Three-index inequalities that P, Q and G leave violated

Example 1: SiO²⁺ at 1.30 Å (triplet), in 6-31G

SiO²⁺, with its nuclei 1.30 Å apart along z. We keep 8 electrons in 16 localized ROHF/6-31G orbitals of the triplet, and freeze 12 core electrons. Filled in Hartree–Fock: 1 = σ(Si–O), 2 = sp(O), 3 = px(O). Half filled: 4 = sp(Si), 5 = py(O). Empty: 6 = px(Si), 7 = py(Si), 8 = σ*(Si–O). Outer (empty, and beyond the valence shells): 9–12 = s, px, py, pz on Si; 13–16 = s, px, py, pz on O.

H is the Hamiltonian in these orbitals, defined by its integrals rounded to doubles, and E₀ is its lowest triplet energy, in this finite basis and not the continuum. Energies are in millihartree, measured from the Hartree–Fock energy, rounded to −362.44159 hartree. Hartree–Fock means the solution that our iterations reach, which need not be the lowest. Bounds are proved, rounding errors included, and other numbers are only computed. The bounds are rounded outwards, and the windows between them come from the printed numbers. A solve can stop short of its optimum, usually by under 0.1 millihartree, so two solves of the same program can differ slightly.

A lower bound L comes from a semidefinite program that writes H − L as a sum of squares, plus terms that vanish at this electron number and spin. The P, Q and G conditions supply the squares O†O in which O is a sum of terms a_p a_q (P), of terms a†_p a†_q (Q), or of terms a†_p a_q and a constant (G). The T2′ condition supplies (C + u)†(C + u) + (C + v)(C + v)†, whose three-body parts cancel. Here C is a sum of cubic terms a†_p a_q a_r, and u and v are sums of single annihilators. The T1 condition supplies C†C + CC† with C a sum of terms a_p a_q a_r. We take the state with S_z = S, and call cubic terms doublet or quartet as they change S_z by ½ or 3/2. The quartet part of T2′ has no u or v, so it is plain T2. The dual program minimizes the energy over one- and two-electron density matrices that give the vanishing terms a zero mean and no allowed square a negative one. No real state need have these relaxed density matrices. A square's mean is a quadratic form in its coefficients, so each condition says that this form's matrix has no negative eigenvalue. To write it, we normal-order the terms with respect to Hartree–Fock, and count distinct products of spin-orbital operators as orthonormal.

An upper bound comes from a trial state, for which we try two or more choices of orbitals and starting point, suggested by a rough solve with the whole T2′ doublet, and keep the most promising. Apart from the bound, we compute the state's second-order perturbation correction, from a random sample of its terms if there are too many to sum.

A selected-CI trial state of about 100,000 determinants in natural orbitals gives E₀ ≤ −123.4, and second-order perturbation theory would lower its energy by less than 0.01. P, Q and G give E₀ ≥ −154.3, so the window between the bounds is 30.9 wide.

We show by hand that no state has the relaxed density matrices of P, Q and G. Any C that is cubic in creators and annihilators has {C†, C} = C†C + CC† ≥ 0, and this anticommutator is at most a two-electron operator. To find short C that violate it, we take the terms that weigh most in the lowest eigenvectors of the T1 and T2 matrices, up to 900 for each spin and symmetry, and run a beam search over sums of up to four of them. Here are a few, picked for both violation and variety, with their coefficients rounded to integers. Spin orbitals are written as an orbital's number and a spin, n is a†a, and means are in thousandths. Everything is real, so ⟨{B†, A}⟩ = ⟨{A†, B}⟩.

Inequality 1 is of type T1, on 5 = py(O), 7 = py(Si) and 15 = outer py(O).
Let A = a7↑ a5↑ a5↓ and B = a15↑ a5↑ a5↓.
{A†, A} = 1 − n5↑ − n7↑ − n5↓ + n5↑ n7↑ + n5↑ n5↓ + n5↓ n7↑
{B†, B} = 1 − n5↑ − n15↑ − n5↓ + n5↑ n15↑ + n5↑ n5↓ + n5↓ n15↑
{A†, B} = −a†7↑ a15↑ + n5↑ a†7↑ a15↑ + n5↓ a†7↑ a15↑
operator | trial state | relaxed
n5↑ | 983.1 | 975.5
n7↑ | 17.7 | 30.1
n5↓ | 7.0 | 616.2
n5↑ n7↑ | 7.9 | 11.0
n5↑ n5↓ | 4.8 | 602.1
n5↓ n7↑ | 4.0 | 9.4
a†7↑ a15↑ | 4.7 | 6.3
n5↑ a†7↑ a15↑ | 0.2 | 0.0
n5↓ a†7↑ a15↑ | 0.3 | 1.9
n15↑ | 4.2 | 6.0
n5↑ n15↑ | 0.4 | 0.2
n5↓ n15↑ | 0.2 | 1.8
At the relaxed density matrices:
⟨{A†, A}⟩ = 1000 − 975.5 − 30.1 − 616.2 + 11.0 + 602.1 + 9.4 = 0.7
⟨{B†, B}⟩ = 1000 − 975.5 − 6.0 − 616.2 + 0.2 + 602.1 + 1.8 = 6.4
⟨{A†, B}⟩ = −6.3 + 0.0 + 1.9 = −4.4
Take C = 2A + B. Then ⟨{C†, C}⟩ = 4·0.7 + 6.4 − 4·4.4 = −8.4.
That is negative, where the trial state gives 29.9. Imposing T1 on these triples of orbitals, with every choice of spins, raises the lower bound by 0.01.

Inequality 2 is of type T1, on 3 = px(O), 6 = px(Si) and 14 = outer px(O).
Let A = a6↑ a3↑ a3↓ and B = a14↑ a3↑ a3↓.
{A†, A} = 1 − n3↑ − n6↑ − n3↓ + n3↑ n6↑ + n3↑ n3↓ + n3↓ n6↑
{B†, B} = 1 − n3↑ − n14↑ − n3↓ + n3↑ n14↑ + n3↑ n3↓ + n3↓ n14↑
{A†, B} = −a†6↑ a14↑ + n3↑ a†6↑ a14↑ + n3↓ a†6↑ a14↑
operator | trial state | relaxed
n3↑ | 979.5 | 976.8
n6↑ | 22.5 | 28.3
n3↓ | 977.1 | 620.2
n3↑ n6↑ | 8.3 | 11.0
n3↑ n3↓ | 964.1 | 609.2
n3↓ n6↑ | 12.9 | 6.4
a†6↑ a14↑ | 5.6 | 6.7
n3↑ a†6↑ a14↑ | 0.1 | 0.0
n3↓ a†6↑ a14↑ | 2.8 | 1.5
n14↑ | 5.1 | 6.6
n3↑ n14↑ | 0.5 | 0.2
n3↓ n14↑ | 2.8 | 2.0
At the relaxed density matrices:
⟨{A†, A}⟩ = 1000 − 976.8 − 28.3 − 620.2 + 11.0 + 609.2 + 6.4 = 1.3
⟨{B†, B}⟩ = 1000 − 976.8 − 6.6 − 620.2 + 0.2 + 609.2 + 2.0 = 7.8
⟨{A†, B}⟩ = −6.7 + 0.0 + 1.5 = −5.2
Take C = 2A + B. Then ⟨{C†, C}⟩ = 4·1.3 + 7.8 − 4·5.2 = −7.8.
That is negative, where the trial state gives 19.7. Imposing T1 on these triples of orbitals, with every choice of spins, raises the lower bound by 0.01.

Inequality 3 is of type T1, on 3 = px(O), 6 = px(Si), 10 = outer px(Si) and 14 = outer px(O).
Let A = a14↑ a6↑ a3↑ and B = a14↑ a10↑ a3↑.
{A†, A} = 1 − n3↑ − n6↑ − n14↑ + n3↑ n6↑ + n3↑ n14↑ + n6↑ n14↑
{B†, B} = 1 − n3↑ − n10↑ − n14↑ + n3↑ n10↑ + n3↑ n14↑ + n10↑ n14↑
{A†, B} = −a†6↑ a10↑ + n3↑ a†6↑ a10↑ + n14↑ a†6↑ a10↑
operator | trial state | relaxed
n3↑ | 979.46 | 976.84
n6↑ | 22.48 | 28.33
n14↑ | 5.06 | 6.61
n3↑ n6↑ | 8.30 | 10.97
n3↑ n14↑ | 0.51 | 0.18
n6↑ n14↑ | 0.07 | 1.22
a†6↑ a10↑ | −5.75 | −7.27
n3↑ a†6↑ a10↑ | −2.33 | −3.01
n14↑ a†6↑ a10↑ | −0.02 | −0.42
n10↑ | 1.62 | 2.22
n3↑ n10↑ | 0.72 | 0.90
n10↑ n14↑ | 0.01 | 0.17
At the relaxed density matrices:
⟨{A†, A}⟩ = 1000 − 976.84 − 28.33 − 6.61 + 10.97 + 0.18 + 1.22 = 0.59
⟨{B†, B}⟩ = 1000 − 976.84 − 2.22 − 6.61 + 0.90 + 0.18 + 0.17 = 15.58
⟨{A†, B}⟩ = 7.27 − 3.01 − 0.42 = 3.84
Take C = 4A − B. Then ⟨{C†, C}⟩ = 16·0.59 + 15.58 − 8·3.84 = −5.70.
That is negative, where the trial state gives 17.98. Imposing T1 on these triples of orbitals, with every choice of spins, raises the lower bound by less than 0.01.

Inequality 4 is of type T2, on 3 = px(O), 4 = sp(Si), 5 = py(O), 7 = py(Si) and 8 = σ*(Si–O).
Let A = a†4↑ a5↓ a3↓, B = a†8↑ a7↓ a3↓ and D = a†4↑ a7↓ a3↓.
{A†, A} = n4↑ − n3↓ n4↑ − n4↑ n5↓ + n3↓ n5↓
{B†, B} = n8↑ − n3↓ n8↑ − n7↓ n8↑ + n3↓ n7↓
{D†, D} = n4↑ − n3↓ n4↑ − n4↑ n7↓ + n3↓ n7↓
{A†, B} = −a†8↑ a†5↓ a7↓ a4↑
{A†, D} = −n4↑ a†5↓ a7↓ + n3↓ a†5↓ a7↓
{B†, D} = a†4↑ a8↑ − n3↓ a†4↑ a8↑ − n7↓ a†4↑ a8↑
operator | trial state | relaxed
n4↑ | 981.11 | 969.50
n3↓ n4↑ | 961.74 | 612.15
n4↑ n5↓ | 4.31 | 608.09
n3↓ n5↓ | 5.10 | 252.44
a†8↑ a†5↓ a7↓ a4↑ | −0.05 | −2.96
n4↑ a†5↓ a7↓ | −1.42 | 49.92
n3↓ a†5↓ a7↓ | 1.84 | 23.16
n8↑ | 9.51 | 12.51
n3↓ n8↑ | 7.77 | 5.66
n7↓ n8↑ | 0.13 | 2.22
n3↓ n7↓ | 4.02 | 9.44
a†4↑ a8↑ | 31.28 | 32.05
n3↓ a†4↑ a8↑ | 29.74 | 14.83
n7↓ a†4↑ a8↑ | 0.15 | 1.42
n4↑ n7↓ | 1.25 | 10.41
At the relaxed density matrices:
⟨{A†, A}⟩ = 969.50 − 612.15 − 608.09 + 252.44 = 1.70
⟨{B†, B}⟩ = 12.51 − 5.66 − 2.22 + 9.44 = 14.07
⟨{D†, D}⟩ = 969.50 − 612.15 − 10.41 + 9.44 = 356.38
⟨{A†, B}⟩ = 2.96
⟨{A†, D}⟩ = −49.92 + 23.16 = −26.76
⟨{B†, D}⟩ = 32.05 − 14.83 − 1.42 = 15.80
Take C = 10A − 3B + D. Then ⟨{C†, C}⟩ = 100·1.70 + 9·14.07 + 356.38 − 60·2.96 − 20·26.76 − 6·15.80 = −154.59.
That is negative, where the trial state gives 2142.67. Imposing T2′ on these triples of orbitals, with every choice of spins and any u and v, raises the lower bound by less than 0.01.

Inequality 5 is of type T1, on 1 = σ(Si–O), 2 = sp(O), 4 = sp(Si), 6 = px(Si) and 7 = py(Si).
Let A = a4↓ a2↓ a4↑, B = a4↓ a1↓ a4↑, D = a7↓ a4↓ a7↑ and F = a6↓ a4↓ a6↑.
{A†, A} = 1 − n4↑ − n2↓ − n4↓ + n2↓ n4↑ + n4↑ n4↓ + n2↓ n4↓
{B†, B} = 1 − n4↑ − n1↓ − n4↓ + n1↓ n4↑ + n4↑ n4↓ + n1↓ n4↓
{D†, D} = 1 − n7↑ − n4↓ − n7↓ + n4↓ n7↑ + n7↑ n7↓ + n4↓ n7↓
{F†, F} = 1 − n6↑ − n4↓ − n6↓ + n4↓ n6↑ + n6↑ n6↓ + n4↓ n6↓
{A†, B} = −a†2↓ a1↓ + n4↑ a†2↓ a1↓ + n4↓ a†2↓ a1↓
{A†, D} = −a†4↑ a†2↓ a7↓ a7↑
{A†, F} = −a†4↑ a†2↓ a6↓ a6↑
{B†, D} = −a†4↑ a†1↓ a7↓ a7↑
{B†, F} = −a†4↑ a†1↓ a6↓ a6↑
{D†, F} = a†7↑ a†7↓ a6↓ a6↑
operator | trial state | relaxed
n4↑ | 981.11 | 969.50
n2↓ | 959.71 | 733.44
n4↓ | 34.82 | 39.81
n2↓ n4↑ | 949.44 | 713.59
n4↑ n4↓ | 29.05 | 25.40
n2↓ n4↓ | 10.80 | 9.19
a†2↓ a1↓ | 20.03 | 117.00
n4↑ a†2↓ a1↓ | 14.17 | 111.17
n4↓ a†2↓ a1↓ | 13.11 | 14.92
a†4↑ a†2↓ a7↓ a7↑ | 40.22 | 36.10
a†4↑ a†2↓ a6↓ a6↑ | 39.89 | 35.89
n1↓ | 980.25 | 934.30
n1↓ n4↑ | 966.15 | 915.80
n1↓ n4↓ | 26.62 | 30.25
a†4↑ a†1↓ a7↓ a7↑ | −27.56 | −31.09
a†4↑ a†1↓ a6↓ a6↑ | −24.75 | −30.22
n7↑ | 17.69 | 30.14
n7↓ | 4.26 | 16.87
n4↓ n7↑ | 3.01 | 8.84
n7↑ n7↓ | 3.39 | 7.42
n4↓ n7↓ | 0.01 | 1.09
a†7↑ a†7↓ a6↓ a6↑ | 3.39 | 4.48
n6↑ | 22.48 | 28.33
n6↓ | 15.23 | 13.52
n4↓ n6↑ | 6.59 | 9.75
n6↑ n6↓ | 6.82 | 7.96
n4↓ n6↓ | 1.95 | 1.43
At the relaxed density matrices:
⟨{A†, A}⟩ = 1000 − 969.50 − 733.44 − 39.81 + 713.59 + 25.40 + 9.19 = 5.43
⟨{B†, B}⟩ = 1000 − 969.50 − 934.30 − 39.81 + 915.80 + 25.40 + 30.25 = 27.84
⟨{D†, D}⟩ = 1000 − 30.14 − 39.81 − 16.87 + 8.84 + 7.42 + 1.09 = 930.53
⟨{F†, F}⟩ = 1000 − 28.33 − 39.81 − 13.52 + 9.75 + 7.96 + 1.43 = 937.48
⟨{A†, B}⟩ = −117.00 + 111.17 + 14.92 = 9.09
⟨{A†, D}⟩ = −36.10
⟨{A†, F}⟩ = −35.89
⟨{B†, D}⟩ = 31.09
⟨{B†, F}⟩ = 30.22
⟨{D†, F}⟩ = 4.48
Take C = 20A − 8B + D + F. Then ⟨{C†, C}⟩ = 400·5.43 + 64·27.84 + 930.53 + 937.48 − 320·9.09 − 40·36.10 − 40·35.89 − 16·31.09 − 16·30.22 + 2·4.48 = −938.63.
That is negative, where the trial state gives 2638.85. Imposing T1 on these triples of orbitals, with every choice of spins, raises the lower bound by less than 0.01.

Now we try longer operators. For each condition below we find the lowest eigenvector of its whole matrix at the relaxed density matrices of P, Q and G. We rank its cubic terms by their squared coefficient times their diagonal element's height above that eigenvalue. We take the highest, with every choice of spins on the same orbitals, and impose the condition on those alone, with any u and v for T2′. The eigenvalues are those of that smaller matrix, in thousandths. A negative eigenvalue is a violation, and any above −0.05 is shown as 0.

T1 doublet:
cubic terms | lowest eigenvalue | fifth | E₀ ≥ | gain
30 | −4.8 | 0 | −154.3 | 0.0
104 | −7.6 | 0 | −154.2 | 0.1
334 | −9.7 | −2.2 | −153.6 | 0.7
3840 (all) | −10.3 | −5.8 | −146.6 | 7.7

T1 quartet:
cubic terms | lowest eigenvalue | fifth | E₀ ≥ | gain
20 | −1.6 | 0 | −154.3 | 0.0
60 | −2.7 | 0 | −154.2 | 0.1
1120 (all) | −3.0 | −1.8 | −153.5 | 0.8

T2′ doublet:
cubic terms | lowest eigenvalue | fifth | E₀ ≥ | gain
38 | −2.2 | 0 | −154.3 | 0.0
118 | −10.5 | 0 | −153.7 | 0.6
386 | −17.6 | −2.4 | −152.3 | 2.0
1056 | −21.6 | −8.4 | −145.0 | 9.3
12032 (all) | −22.7 | −17.3 | −125.2 | 29.1

Example 2: dicarbon monoxide with its C1–C2 bond stretched to 2.45 Å, in 6-31G

The definitions and methods carry over from above, with every symbol now referring to this example.

Dicarbon monoxide (C₂O, SMILES [C]=C=O, with its heavy atoms numbered from the left), with its C1–C2 bond stretched from 1.32 to 2.45 Å. Its nuclei are fixed at these points, in Å:
C1 0 0 2.181
C2 0 0 −0.269
O 0 0 −1.433
We keep 14 electrons in 24 localized ROHF/6-31G orbitals of the triplet, and freeze 6 core electrons. Filled in Hartree–Fock: 1 = s(C1), 2 = sp(C2), 3 = σ(C2–O), 4 = πx(C2–O), 5 = πy(C2–O), 6 = sp(O). Half filled: 7 = px(C1), 8 = py(C1). Empty: 9 = pz(C1), 10 = σ*(C2–O), 11 = πx*(C2–O), 12 = πy*(C2–O). Outer (empty, and beyond the valence shells): 13–16 = s, px, py, pz on C1; 17–20 = s, px, py, pz on C2; 21–24 = s, px, py, pz on O.

Energies are in millihartree, measured from the Hartree–Fock energy, rounded to −150.34243 hartree.

A selected-CI trial state of about 1 million determinants in localized orbitals gives E₀ ≤ −266.7, and second-order perturbation theory would lower its energy by 0.79. P, Q and G give E₀ ≥ −333.3, so the window between the bounds is 66.6 wide.

Inequality 1 is of type T2, on 1 = s(C1) and 7 = px(C1).
Let C = a†1↑ a7↑ a1↓.
{C†, C} = n1↑ − n1↑ n7↑ − n1↑ n1↓ + n1↓ n7↑
operator | trial state | relaxed
n1↑ | 976.8 | 967.2
n1↑ n7↑ | 969.8 | 913.8
n1↑ n1↓ | 968.9 | 954.2
n1↓ n7↑ | 966.3 | 896.0
At the relaxed density matrices:
⟨{C†, C}⟩ = 967.2 − 913.8 − 954.2 + 896.0 = −4.8
That is negative, where the trial state gives 4.4. Imposing T2′ on this triple of orbitals, with every choice of spins and any u and v, raises the lower bound by 0.03.

Inequality 2 is of type T1, on 1 = s(C1), 2 = sp(C2) and 9 = pz(C1).
Let C = a9↓ a2↓ a1↓.
{C†, C} = 1 − n1↓ − n2↓ − n9↓ + n1↓ n2↓ + n1↓ n9↓ + n2↓ n9↓
operator | trial state | relaxed
n1↓ | 971.3 | 956.8
n2↓ | 973.9 | 939.8
n9↓ | 22.6 | 34.8
n1↓ n2↓ | 946.3 | 910.9
n1↓ n9↓ | 3.7 | 8.8
n2↓ n9↓ | 18.8 | 7.0
At the relaxed density matrices:
⟨{C†, C}⟩ = 1000 − 956.8 − 939.8 − 34.8 + 910.9 + 8.8 + 7.0 = −4.7
That is negative, where the trial state gives 1.0. Imposing T1 on this triple of orbitals, with every choice of spins, raises the lower bound by 0.04.

Inequality 3 is of type T1, on 7 = px(C1), 8 = py(C1), 14 = outer px(C1) and 15 = outer py(C1).
Let A = a8↑ a7↑ a7↓ and B = a15↑ a14↑ a7↓.
{A†, A} = 1 − n7↑ − n8↑ − n7↓ + n7↑ n8↑ + n7↑ n7↓ + n7↓ n8↑
{B†, B} = 1 − n14↑ − n15↑ − n7↓ + n14↑ n15↑ + n7↓ n14↑ + n7↓ n15↑
{A†, B} = a†7↑ a†8↑ a15↑ a14↑
operator | trial state | relaxed
n7↑ | 992.23 | 929.95
n8↑ | 992.23 | 929.95
n7↓ | 1.99 | 13.26
n7↑ n8↑ | 986.55 | 863.74
n7↑ n7↓ | 1.19 | 2.17
n7↓ n8↑ | 1.96 | 4.81
a†7↑ a†8↑ a15↑ a14↑ | −41.69 | −43.37
n14↑ | 5.28 | 6.54
n15↑ | 5.28 | 6.54
n14↑ n15↑ | 1.79 | 2.24
n7↓ n14↑ | 0.49 | 1.44
n7↓ n15↑ | 0.01 | 0.41
At the relaxed density matrices:
⟨{A†, A}⟩ = 1000 − 929.95 − 929.95 − 13.26 + 863.74 + 2.17 + 4.81 = −2.44
⟨{B†, B}⟩ = 1000 − 6.54 − 6.54 − 13.26 + 2.24 + 1.44 + 0.41 = 977.75
⟨{A†, B}⟩ = −43.37
Take C = 15A + B. Then ⟨{C†, C}⟩ = −225·2.44 + 977.75 − 30·43.37 = −872.35.
That is negative, where the trial state gives 470.29. Imposing T1 on these triples of orbitals, with every choice of spins, raises the lower bound by 0.02.

Inequality 4 is of type T2, on 1 = s(C1), 2 = sp(C2) and 9 = pz(C1).
Let A = a†1↓ a9↑ a1↑, B = a†2↓ a2↑ a1↑ and D = a†1↓ a9↑ a2↑.
{A†, A} = n1↓ + n1↑ n9↑ − n1↑ n1↓ − n1↓ n9↑
{B†, B} = n2↓ + n1↑ n2↑ − n1↑ n2↓ − n2↑ n2↓
{D†, D} = n1↓ + n2↑ n9↑ − n1↓ n2↑ − n1↓ n9↑
{A†, B} = −a†9↑ a†2↓ a1↓ a2↑
{A†, D} = n9↑ a†1↑ a2↑ − n1↓ a†1↑ a2↑
{B†, D} = a†1↑ a†1↓ a2↓ a9↑
operator | trial state | relaxed
n1↓ | 971.3 | 956.8
n1↑ n9↑ | 7.1 | 80.6
n1↑ n1↓ | 968.9 | 954.2
n1↓ n9↑ | 7.0 | 85.2
a†9↑ a†2↓ a1↓ a2↑ | 0.1 | −5.0
n9↑ a†1↑ a2↑ | 2.4 | 9.3
n1↓ a†1↑ a2↑ | 2.4 | 3.4
n2↓ | 973.9 | 939.8
n1↑ n2↑ | 949.8 | 920.3
n1↑ n2↓ | 951.6 | 925.3
n2↑ n2↓ | 963.5 | 921.8
a†1↑ a†1↓ a2↓ a9↑ | −1.2 | −5.2
n2↑ n9↑ | 19.2 | 59.6
n1↓ n2↑ | 945.0 | 912.7
At the relaxed density matrices:
⟨{A†, A}⟩ = 956.8 + 80.6 − 954.2 − 85.2 = −2.0
⟨{B†, B}⟩ = 939.8 + 920.3 − 925.3 − 921.8 = 13.0
⟨{D†, D}⟩ = 956.8 + 59.6 − 912.7 − 85.2 = 18.5
⟨{A†, B}⟩ = 5.0
⟨{A†, D}⟩ = 9.3 − 3.4 = 5.9
⟨{B†, D}⟩ = −5.2
Take C = 2A − B − D. Then ⟨{C†, C}⟩ = −4·2.0 + 13.0 + 18.5 − 4·5.0 − 4·5.9 − 2·5.2 = −30.5.
That is negative, where the trial state gives 55.1. Imposing T2′ on these triples of orbitals, with every choice of spins and any u and v, raises the lower bound by 0.06.

Inequality 5 is of type T2, on 2 = sp(C2), 4 = πx(C2–O), 7 = px(C1), 9 = pz(C1) and 11 = πx*(C2–O).
Let A = a†2↓ a11↓ a4↓, B = a†11↑ a2↑ a4↓ and D = a†9↑ a7↑ a4↓.
{A†, A} = n2↓ − n2↓ n4↓ − n2↓ n11↓ + n4↓ n11↓
{B†, B} = n11↑ − n2↑ n11↑ + n2↑ n4↓ − n4↓ n11↑
{D†, D} = n9↑ − n7↑ n9↑ + n4↓ n7↑ − n4↓ n9↑
{A†, B} = a†11↑ a†11↓ a2↓ a2↑
{A†, D} = a†9↑ a†11↓ a2↓ a7↑
{B†, D} = −a†2↑ a†9↑ a11↑ a7↑
operator | trial state | relaxed
n2↓ | 973.89 | 939.77
n2↓ n4↓ | 942.56 | 918.90
n2↓ n11↓ | 26.65 | 21.32
n4↓ n11↓ | 8.99 | 10.32
a†11↑ a†11↓ a2↓ a2↑ | −74.75 | −110.28
a†9↑ a†11↓ a2↓ a7↑ | 1.37 | −60.20
n11↑ | 36.81 | 75.19
n2↑ n11↑ | 27.50 | 40.01
n2↑ n4↓ | 941.59 | 920.62
n4↓ n11↑ | 23.19 | 43.31
a†2↑ a†9↑ a11↑ a7↑ | 0.23 | −1.72
n9↑ | 25.52 | 109.64
n7↑ n9↑ | 24.10 | 61.15
n4↓ n7↑ | 959.52 | 907.53
n4↓ n9↑ | 24.23 | 84.13
At the relaxed density matrices:
⟨{A†, A}⟩ = 939.77 − 918.90 − 21.32 + 10.32 = 9.87
⟨{B†, B}⟩ = 75.19 − 40.01 + 920.62 − 43.31 = 912.49
⟨{D†, D}⟩ = 109.64 − 61.15 + 907.53 − 84.13 = 871.89
⟨{A†, B}⟩ = −110.28
⟨{A†, D}⟩ = −60.20
⟨{B†, D}⟩ = 1.72
Take C = 15A + 2B + D. Then ⟨{C†, C}⟩ = 225·9.87 + 4·912.49 + 871.89 − 60·110.28 − 30·60.20 + 4·1.72 = −1673.32.
That is negative, where the trial state gives 3278.48. Imposing T2′ on these triples of orbitals, with every choice of spins and any u and v, raises the lower bound by 0.08.

Inequality 6 is of type T2, on 2 = sp(C2), 4 = πx(C2–O), 5 = πy(C2–O), 7 = px(C1), 8 = py(C1), 9 = pz(C1), 11 = πx*(C2–O) and 12 = πy*(C2–O).
Let A = a†7↑ a11↓ a4↓, B = a†8↑ a11↓ a5↓, D = a†8↑ a12↓ a4↓ and F = a†9↑ a4↓ a2↓.
{A†, A} = n7↑ − n4↓ n7↑ − n7↑ n11↓ + n4↓ n11↓
{B†, B} = n8↑ − n5↓ n8↑ − n8↑ n11↓ + n5↓ n11↓
{D†, D} = n8↑ − n4↓ n8↑ − n8↑ n12↓ + n4↓ n12↓
{F†, F} = n9↑ − n2↓ n9↑ − n4↓ n9↑ + n2↓ n4↓
{A†, B} = −a†8↑ a†4↓ a5↓ a7↑
{A†, D} = −a†8↑ a†11↓ a12↓ a7↑
{A†, F} = a†9↑ a†11↓ a2↓ a7↑
{B†, D} = a†5↓ a†11↓ a12↓ a4↓
{B†, F} = 0
{D†, F} = a†9↑ a†12↓ a2↓ a8↑
operator | trial state | relaxed
n7↑ | 992.23 | 929.95
n4↓ n7↑ | 959.52 | 907.53
n7↑ n11↓ | 34.97 | 32.41
n4↓ n11↓ | 8.99 | 10.32
a†8↑ a†4↓ a5↓ a7↑ | −0.01 | 6.99
a†8↑ a†11↓ a12↓ a7↑ | −0.02 | −0.39
a†9↑ a†11↓ a2↓ a7↑ | 1.37 | −60.20
n8↑ | 992.23 | 929.95
n5↓ n8↑ | 959.52 | 907.53
n8↑ n11↓ | 34.98 | 38.70
n5↓ n11↓ | 30.55 | 41.41
a†5↓ a†11↓ a12↓ a4↓ | −21.14 | −29.73
n4↓ n8↑ | 959.53 | 897.42
n8↑ n12↓ | 34.97 | 32.41
n4↓ n12↓ | 30.55 | 41.41
a†9↑ a†12↓ a2↓ a8↑ | 1.37 | −60.20
n9↑ | 25.52 | 109.64
n2↓ n9↑ | 23.05 | 69.66
n4↓ n9↑ | 24.23 | 84.13
n2↓ n4↓ | 942.56 | 918.90
At the relaxed density matrices:
⟨{A†, A}⟩ = 929.95 − 907.53 − 32.41 + 10.32 = 0.33
⟨{B†, B}⟩ = 929.95 − 907.53 − 38.70 + 41.41 = 25.13
⟨{D†, D}⟩ = 929.95 − 897.42 − 32.41 + 41.41 = 41.53
⟨{F†, F}⟩ = 109.64 − 69.66 − 84.13 + 918.90 = 874.75
⟨{A†, B}⟩ = −6.99
⟨{A†, D}⟩ = 0.39
⟨{A†, F}⟩ = −60.20
⟨{B†, D}⟩ = −29.73
⟨{D†, F}⟩ = −60.20
Take C = 8A + 5B + 4D + F. Then ⟨{C†, C}⟩ = 64·0.33 + 25·25.13 + 16·41.53 + 874.75 − 80·6.99 + 64·0.39 − 16·60.20 − 40·29.73 − 8·60.20 = −979.64.
That is negative, where the trial state gives 1700.36. Imposing T2′ on these triples of orbitals, with every choice of spins and any u and v, raises the lower bound by 0.02.

Now we try longer operators.

T2 quartet:
cubic terms | lowest eigenvalue | fifth | E₀ ≥ | gain
20 | −5.9 | 0 | −333.2 | 0.1
60 | −14.0 | −1.8 | −333.0 | 0.3
200 | −19.3 | −5.8 | −332.4 | 0.9
600 | −21.1 | −9.7 | −331.1 | 2.2
2000 | −21.7 | −12.5 | −327.3 | 6.0
13248 (all) | −21.8 | −17.4 | −317.4 | 15.9

T2′ doublet:
cubic terms | lowest eigenvalue | fifth | E₀ ≥ | gain
44 | −22.4 | 0 | −332.2 | 1.1
116 | −31.6 | −13.6 | −330.5 | 2.8
362 | −48.4 | −18.9 | −327.5 | 5.8
1162 | −57.7 | −27.3 | −321.2 | 12.1
3378 | −62.1 | −34.1 | −308.7 | 24.6
8776 | −63.2 | −36.9 | −284.8 | 48.5
40896 (all) | −63.2 | −45.8 | −270.0 | 63.3